Anticommutation bounds for the Kitaev–Ising model on a trivalent cage of 4 quadrilaterals, 4 pentagons and 1 hexagon

With Pauli matrices X, Y, Z on 14 sites, H is the sum of
−ZᵢZⱼ − 2XᵢXⱼ on i–j = 1–6, 2–3, 4–5, 7–8, 9–10, 11–12, 13–14
−ZᵢZⱼ − 2YᵢYⱼ on i–j = 1–2, 3–4, 5–6, 7–11, 8–9, 10–14, 12–13
−3ZᵢZⱼ on i–j = 1–8, 2–9, 3–14, 4–13, 5–12, 6–7, 10–11
Bound its lowest eigenvalue E₀.

Bounds, including those on the stars' eigenvalues, are rounded outwards (lower ones down, upper ones up). Percentages come from the printed bounds.

The 35 terms alone give E₀ ≥ −14×1 − 14×2 − 7×3 = −63. If strings P anticommute in pairs, (Σ cP)² = Σ c². Split H into such groups, and add up their minima:
  −2X₁X₆ − 2Y₅Y₆ − 3Z₆Z₇ ≥ −√17
  −2X₂X₃ − 2Y₁Y₂ − 3Z₂Z₉ ≥ −√17
  −2X₄X₅ − 2Y₃Y₄ − 3Z₄Z₁₃ ≥ −√17
  −Z₇Z₈ − 2Y₇Y₁₁ ≥ −√5
  −2X₇X₈ − 2Y₈Y₉ − 3Z₁Z₈ ≥ −√17
  −2X₉X₁₀ − 2Y₁₀Y₁₄ − 3Z₁₀Z₁₁ ≥ −√17
  −2X₁₁X₁₂ − 2Y₁₂Y₁₃ − 3Z₅Z₁₂ ≥ −√17
  −2X₁₃X₁₄ − 3Z₃Z₁₄ ≥ −√13
  the 13 terms left, one by one, ≥ −13
So E₀ ≥ −13×1 − 6×√17 − √5 − √13 ≥ −43.581.

Halving some terms between two groups does better:
  −2X₁X₆ − 2Y₁Y₂ − 3Z₁Z₈ ≥ −√17
  −2X₂X₃ − 2Y₃Y₄ − 3Z₃Z₁₄ ≥ −√17
  −2X₄X₅ − 2Y₅Y₆ − 3Z₅Z₁₂ ≥ −√17
  −X₇X₈ − Z₇Z₁₁ ≥ −√2
  −X₇X₈ − Y₇Y₁₁ − 3Z₆Z₇ ≥ −√11
  −Z₉Z₁₀ − Y₁₀Y₁₄ ≥ −√2
  −2X₉X₁₀ − 2Y₈Y₉ − 3Z₂Z₉ ≥ −√17
  −X₁₁X₁₂ − Y₇Y₁₁ − 3Z₁₀Z₁₁ ≥ −√11
  −X₁₁X₁₂ − Z₁₂Z₁₃ ≥ −√2
  −Z₁₃Z₁₄ − Y₁₀Y₁₄ ≥ −√2
  −2X₁₃X₁₄ − 2Y₁₂Y₁₃ − 3Z₄Z₁₃ ≥ −√17
  the 10 terms left, one by one, ≥ −10
So E₀ ≥ −10×1 − 5×√17 − 4×√2 − 2×√11 ≥ −42.906.

Or split H into stars, each with half of each of one site's bonds. Their lowest eigenvalues are at least −2.95 for {1…14}, so E₀ ≥ −41.3.

From above, take a stabilizer state with Z₁Z₆ = Z₂Z₃ = Z₄Z₅ = Z₇Z₈ = Z₉Z₁₀ = Z₁₁Z₁₂ = Z₁₃Z₁₄ = Z₁Z₂ = Z₃Z₄ = Z₇Z₁₁ = Z₈Z₉ = Z₁₀Z₁₄ = Z₁Z₈ = +1. Then Z₅Z₆ = Z₁Z₆·Z₂Z₃·Z₄Z₅·Z₁Z₂·Z₃Z₄ = +1, Z₁₂Z₁₃ = Z₇Z₈·Z₉Z₁₀·Z₁₁Z₁₂·Z₁₃Z₁₄·Z₇Z₁₁·Z₈Z₉·Z₁₀Z₁₄ = +1, Z₂Z₉ = Z₁Z₂·Z₈Z₉·Z₁Z₈ = +1, Z₃Z₁₄ = Z₂Z₃·Z₉Z₁₀·Z₁Z₂·Z₈Z₉·Z₁₀Z₁₄·Z₁Z₈ = +1, Z₄Z₁₃ = Z₂Z₃·Z₉Z₁₀·Z₁₃Z₁₄·Z₁Z₂·Z₃Z₄·Z₈Z₉·Z₁₀Z₁₄·Z₁Z₈ = +1, Z₅Z₁₂ = Z₂Z₃·Z₄Z₅·Z₇Z₈·Z₁₁Z₁₂·Z₁Z₂·Z₃Z₄·Z₇Z₁₁·Z₁Z₈ = +1, Z₆Z₇ = Z₁Z₆·Z₇Z₈·Z₁Z₈ = +1 and Z₁₀Z₁₁ = Z₇Z₈·Z₉Z₁₀·Z₇Z₁₁·Z₈Z₉ = +1. The other 14 terms average 0, as each anticommutes with one of these (X₁X₆ with Z₁Z₂, X₂X₃ with Z₁Z₂, X₄X₅ with Z₃Z₄, X₇X₈ with Z₇Z₁₁, X₉X₁₀ with Z₈Z₉, X₁₁X₁₂ with Z₇Z₁₁, X₁₃X₁₄ with Z₁₀Z₁₄, Y₁Y₂ with Z₁Z₆, …). So E₀ ≤ −7×3 − 14×1 = −35.

A Lanczos vector on 16,384 states certifies E₀ ≤ −38.51717. Relative to that upper bound, the groups are 11% off, the stars 7.2% and the stabilizer state 9.1%. A moment bound minimizes ⟨H⟩ requiring only ⟨O†O⟩ ≥ 0, for O in the span of 1 and:
  the 42 single Paulis (177 moments after symmetry): no gain over −63
  the 35 terms, knowing only which anticommute (Lovász): E₀ ≥ −41.361, 7.4% off
  the terms, with their true products (548 moments, 0.1 s): E₀ ≥ −41.272, 7.2% off
  + all strings on a site or bond (2177 moments, 3 s): E₀ ≥ −39.477, 2.5% off

Uncertified means of each type of term:
term | Lovász | last relaxation | a ground state
ZZ on 1–6, 2–3, 4–5, … | 0.909 | 0.902 | 0.930
XX | 0.416 | 0.312 | 0.250
ZZ on 1–2, 3–4, 5–6, … | 0.909 | 0.902 | 0.931
YY | 0.416 | 0.312 | 0.252
ZZ on 1–8, 2–9, 3–14, … | 0.809 | 0.862 | 0.879